Band bottom of a tetragonal array of antidots with space group P4₁2₁2

A particle in the infinite continuum has H = −∇²/(4π²) + V. The cell is spanned by perpendicular vectors of lengths 1, 1 and 1.5. With centres in fractional coordinates, V = 8 in balls of radius 0.2 centred at (0.2, 0.2, 0.2), (0.2, 0.2, 0.8), (0.3, 0.7, 0.05), (0.3, 0.7, 0.45), (0.7, 0.3, 0.55), (0.7, 0.3, 0.95), (0.8, 0.8, 0.3) and (0.8, 0.8, 0.7); and V = 0 elsewhere. Bound its least energy E₀.

Bounds are rounded outwards (lower ones down, upper ones up), and each term in a sum's upper bound is rounded up. Percentage widths come from the printed numbers.

The balls fill f = 8×(4π/3)×0.2³/1.5 ≈ 0.1787217 of the cell. So ⟨V⟩ ≈ 1.42977, its variance is σ² ≈ 9.394, and 0 ≤ E₀ ≤ 1.430. Wave vectors are listed in the reciprocal basis, so exp(2πi G·r) is periodic for integers G = (h, j, l), and |G|² = h² + j² + (4/9)l². The ground state is periodic, and every wave but the constant has kinetic energy t = |G|² ≥ 4/9. Temple's bound fails, since 4/9 doesn't exceed ⟨V⟩. Capping all those t at 4/9 lowers H to 4/9 + V minus 4/9 times the projector on the constant. So E is a lower bound if 4/9 + V − E is positive, with harmonic mean at least 4/9. At E = 0.075 that mean is 1/(0.1787217/(4/9 + 7.925) + 0.8212783/(4/9 − 0.075)) ≈ 0.4456.

The Fourier coefficients are V(G) = V f F S, where F = 3(sin x − x cos x)/x³ at x = 2π|G| × radius, and S is the mean of exp(−2πi G·r) over the centres. Let w sum |V(G)|² over a set of equivalent G, so that by Parseval the w total σ². Among the first shells, it vanishes for (0, 0, 1), (1, 0, 0) and (0, 0, 2). Off the constant, H ≥ t, so by the Schur complement any E below 4/9 with Σ w/(t − E) ≤ ⟨V⟩ − E is a lower bound. Try E = −0.732, with F and w calculated from unrounded values:

G | count | t | x | F | S | w | w/(t + 0.732) ≤
(1, 0, 1) | 8 | 13/9 | 1.51 | 0.790 | −0.147 − 0.147i | 0.4405 | 0.2024
(1, 1, 0) | 4 | 2 | 1.78 | 0.718 | 0.095 | 0.0384 | 0.0141
(1, 1, 1) | 8 | 22/9 | 1.96 | 0.664 | −0.091i | 0.05939 | 0.0187
(1, 0, 2) | 8 | 25/9 | 2.09 | 0.625 | −0.25 | 0.399 | 0.1137
(1, 1, 2) | 8 | 34/9 | 2.44 | 0.517 | 0.732 | 2.3444 | 0.5199

The remaining 6.1123, or 65% of σ², has t ≥ 4 and adds at most 1.2917. The total, 2.1605, is under ⟨V⟩ − E ≥ 2.1617, so E₀ ≥ −0.732, which is worse than 0.075, and even than min V.

Now keep all waves below t = Λ, and write [g] for a function's matrix in them. Schur's bound subtracts ([V²] − [V]²)/(Λ − E) from [V]. Capping the kinetic energy at Λ replaces [V] by [1/(Λ + V − E)]⁻¹ − Λ + E, since a positive g is at least [1/g]⁻¹. Either way, E is a lower bound if t plus that matrix has no eigenvalue below E.

waves | Λ | Ritz (upper) | Schur | capped | width/(⟨V⟩ − E₀) | time
1 | 4/9 | 1.43 | −2.17 | 0.07 | 161% | 4 ms
17 | 2 | 1.09 | −1.36 | 0.29 | 95% | 7 ms
45 | 4 | 0.72 | −0.12 | 0.45 | 32% | 8 ms
145 | 76/9 | 0.606 | 0.448 | 0.519 | 10% | 63 ms
375 | 16 | 0.599 | 0.532 | 0.550 | 5.8% | 0.6 s
1009 | 265/9 | 0.584 | 0.562 | 0.565 | 2.2% | 13 s

So 0.565 ≤ E₀ ≤ 0.584. The table's percentages take ⟨V⟩ − E₀ as 0.84577. From 145 waves on, the width falls about as Λ^−1.2. The Ritz state has kinetic energy 0.34, and 3.0% of its weight in the balls, which fill 18%.

Second-order perturbation theory has Σw/t ≈ 0.3050 + 0.0192 + 0.0243 + 0.1436 + 0.6206, plus at most 1.5281. Its energy, in [−1.212, 0.318], is provably too low.

At other strengths:

V scaled by | ⟨V⟩ | capped, one wave | E₀ from 375 waves
−1 | −1.430 | −7.639 | [−4.56, −4.38]
0.25 | 0.357 | 0.066 | [0.2596, 0.2662]
1 | 1.430 | 0.075 | [0.550, 0.599]
4 | 5.719 | 0.078 | [0.76, 0.94]